Order of two Bloch levels at A in a hexagonal lattice with space group P6̄

A particle in the infinite continuum has H = −∇² + V, with

V = −0.2 C₁ − 0.1 C₂ + 0.05 C₃
C₁ = cos z
C₂ = [sin x − sin y − sin(x − y)] cos z
C₃ = [sin(2x − y) − sin(x − 2y) − sin(x + y)] cos z

The coordinates are the phases bᵢ·r of the cell's reciprocal basis, so ∇² = ∂x² + ∂x∂y + ∂y² + 0.5∂z², with energies in units of ħ²b₁²/2m. Reciprocal vectors G = (h, j, l) have integer entries, and |G|² = h² + hj + j² + 0.5l².

At Bloch vector k = (0, 0, 1/2), sector A is even under (x, y, z) → (−x + y, −x, −z). Sector B is odd under (−x + y, −x, −z). Bound their lowest levels, E_A and E_B, and Δ = E_B − E_A.

Bounds and percentage ranges are rounded outwards (lower limits down, upper ones up). Percentages, and bounds on Δ for this V, come from the printed numbers.

Term by term V ≥ −(0.2×1 + 0.1×3 + 0.05×3) = −0.65, and subdividing the cell proves V ≥ v = −0.46.

Sector A has symmetrized waves of kinetic energy 0.125, 1.125, 1.125, …, of which nine are needed.

function | kinetic energy t | mean square
f₁ = cos(z/2) | 0.125 | 1/2
f₂ = [sin x − sin y − sin(x − y)] cos(z/2) | 1.125 | 3/4
f₃ = cos(3z/2) | 1.125 | 1/2
f₄ = [sin x − sin y − sin(x − y)] cos(3z/2) | 2.125 | 3/4
f₅ = [sin(2x − y) − sin(x − 2y) − sin(x + y)] cos(z/2) | 3.125 | 3/4
f₆ = cos(5z/2) | 3.125 | 1/2
f₇ = [sin(2x − y) − sin(x − 2y) − sin(x + y)] cos(3z/2) | 4.125 | 3/4
f₈ = [sin x − sin y − sin(x − y)] cos(5z/2) | 4.125 | 3/4
f₉ = [sin(2x − y) − sin(x − 2y) − sin(x + y)] cos(5z/2) | 6.125 | 3/4

C₁f₁ = (1/2) f₁ + (1/2) f₃
C₂f₁ = (1/2) f₂ + (1/2) f₄
C₃f₁ = (1/2) f₅ + (1/2) f₇
Vf₁ = −0.1 f₁ − 0.05 f₂ − 0.1 f₃ − 0.05 f₄ + 0.025 f₅ + 0.025 f₇
C₁f₃ = (1/2) f₁ + (1/2) f₆
C₂f₃ = (1/2) f₂ + (1/2) f₈
C₃f₃ = (1/2) f₅ + (1/2) f₉
Vf₃ = −0.1 f₁ − 0.05 f₂ + 0.025 f₅ − 0.1 f₆ − 0.05 f₈ + 0.025 f₉

So f₁ has energy θ = 0.125 − 0.1 = 0.025, and squared couplings (after normalization) w₂ = 0.05²×(3/2) = 0.00375, w₃ = 0.1² = 0.01, w₄ = 0.05²×(3/2) = 0.00375, w₅ = 0.025²×(3/2) = 0.0009375 and w₇ = 0.025²×(3/2) = 0.0009375. Orthogonal to f₁ and f₃, H ≥ t + v ≥ 1.125 − 0.46 = 0.665. So E = 0.0062 is a lower bound if the Schur complement of H − E on f₁ and f₃ is nonnegative. Each other function lowers that by at most the product of its couplings over t + v − E, which leaves 1/2 × [[a, b], [b, c]], with
a = 0.0188 − 0.00375/0.6588 − 0.00375/1.6588 − 0.0009375/2.6588 − 0.0009375/3.6588 ≥ 0.01023
c = 1.1188 − 0.00375/0.6588 − 0.0109375/2.6588 − 0.00375/3.6588 − 0.0009375/5.6588 ≥ 1.1078
|b| = |−0.1 − 0.00375/0.6588 − 0.0009375/2.6588| ≤ 0.10605
As a > 0 and ac ≥ b², E_A ≥ 0.0062. From above, f₁ + u f₃ has energy (0.025 − 0.2 u + 1.125 u²)/(1 + u²), and u = 0.09 gives E_A ≤ 0.0160.

Sector B starts at t = 0.125, 1.125, 1.125, …, of which nine are needed.

function | t | mean square
g₁ = sin(z/2) | 0.125 | 1/2
g₂ = [sin x − sin y − sin(x − y)] sin(z/2) | 1.125 | 3/4
g₃ = sin(3z/2) | 1.125 | 1/2
g₄ = [sin x − sin y − sin(x − y)] sin(3z/2) | 2.125 | 3/4
g₅ = [sin(2x − y) − sin(x − 2y) − sin(x + y)] sin(z/2) | 3.125 | 3/4
g₆ = sin(5z/2) | 3.125 | 1/2
g₇ = [sin(2x − y) − sin(x − 2y) − sin(x + y)] sin(3z/2) | 4.125 | 3/4
g₈ = [sin x − sin y − sin(x − y)] sin(5z/2) | 4.125 | 3/4
g₉ = [sin(2x − y) − sin(x − 2y) − sin(x + y)] sin(5z/2) | 6.125 | 3/4

C₁g₁ = −(1/2) g₁ + (1/2) g₃
C₂g₁ = −(1/2) g₂ + (1/2) g₄
C₃g₁ = −(1/2) g₅ + (1/2) g₇
Vg₁ = 0.1 g₁ + 0.05 g₂ − 0.1 g₃ − 0.05 g₄ − 0.025 g₅ + 0.025 g₇
C₁g₃ = (1/2) g₁ + (1/2) g₆
C₂g₃ = (1/2) g₂ + (1/2) g₈
C₃g₃ = (1/2) g₅ + (1/2) g₉
Vg₃ = −0.1 g₁ − 0.05 g₂ + 0.025 g₅ − 0.1 g₆ − 0.05 g₈ + 0.025 g₉

Here θ = 0.125 + 0.1 = 0.225, and w₂ = 0.05²×(3/2) = 0.00375, w₃ = 0.1² = 0.01, w₄ = 0.05²×(3/2) = 0.00375, w₅ = 0.025²×(3/2) = 0.0009375 and w₇ = 0.025²×(3/2) = 0.0009375. Keeping g₁ and g₃, with E = 0.2044 below 1.125 − 0.46:
a = 0.0206 − 0.00375/0.4606 − 0.00375/1.4606 − 0.0009375/2.4606 − 0.0009375/3.4606 ≥ 0.00923
c = 0.9206 − 0.00375/0.4606 − 0.0109375/2.4606 − 0.00375/3.4606 − 0.0009375/5.4606 ≥ 0.90675
|b| = |−0.1 + 0.00375/0.4606 + 0.0009375/2.4606| ≤ 0.09148
As a > 0 and ac ≥ b², E_B ≥ 0.2044. From above, g₁ + u g₃ has energy (0.225 − 0.2 u + 1.125 u²)/(1 + u²), and u = 0.11 gives E_B ≤ 0.2141.

So far 0.1884 ≤ Δ ≤ 0.2079, which already puts A lower. Now let P project on a sector's n functions of least kinetic energy, listed above or not. Ritz's upper bound ignores the rest. Schur's lower bound keeps the couplings to them, but lowers V to −0.46 among them. Aronszajn's lowers W = V + 0.46 ≥ 0 to WP(PWP)⁻¹PW, and also bounds the second level, which Temple's inequality needs.

sector | n | Ritz (upper) | Schur | Aronszajn | Temple | (upper − best lower)/splitting | time
A | 1 | 0.025 | 0.001 | 0.002 | −0.006 | 11% | 4 ms
A | 4 | 0.0116 | 0.0080 | 0.0082 | 0.0043 | 1.7% | 4 ms
A | 9 | 0.00901 | 0.00869 | 0.00870 | 0.00781 | 0.15% | 5 ms
A | 20 | 0.0087341 | 0.0087324 | 0.0087324 | 0.0087221 | 0.00085% | 6 ms
B | 1 | 0.225 | 0.192 | 0.194 | 0.180 | 15% | 4 ms
B | 4 | 0.2112 | 0.2083 | 0.2083 | 0.2054 | 1.4% | 4 ms
B | 9 | 0.20918 | 0.20889 | 0.20889 | 0.20804 | 0.14% | 4 ms
B | 20 | 0.2089270 | 0.2089258 | 0.2089258 | 0.2089188 | 0.00060% | 5 ms

Hence 0.2001917 ≤ Δ ≤ 0.2001946, and A is lower. Among all the levels at this k (uncertified), E_A is band 1 and E_B is band 2.

First-order perturbation theory gives Δ = 0.2. Second order gives 0.025 − 0.01375/1 − 0.00375/2 − 0.0009375/3 − 0.0009375/4 ≈ 0.008828 for A, which is provably too high, by 0.046% to 0.048% of |Δ|. For B it gives 0.225 − 0.01375/1 − 0.00375/2 − 0.0009375/3 − 0.0009375/4 ≈ 0.208828, which is provably too low, by about 0.049% of |Δ|.

By Hellmann–Feynman, ⟨C⟩ is a level's slope in that term's amplitude. The means in the converged states are uncertified, and the last column is proved.

term | mean in f₁ | in state A | in g₁ | in state B | Δ without the term
C₁ | 1/2 | 0.59 | −1/2 | −0.39 | [−0.000001, 0.000001]
C₂ | 0 | 0.13 | 0 | 0.09 | [0.198, 0.199]
C₃ | 0 | −0.02 | 0 | −0.02 | [0.200, 0.201]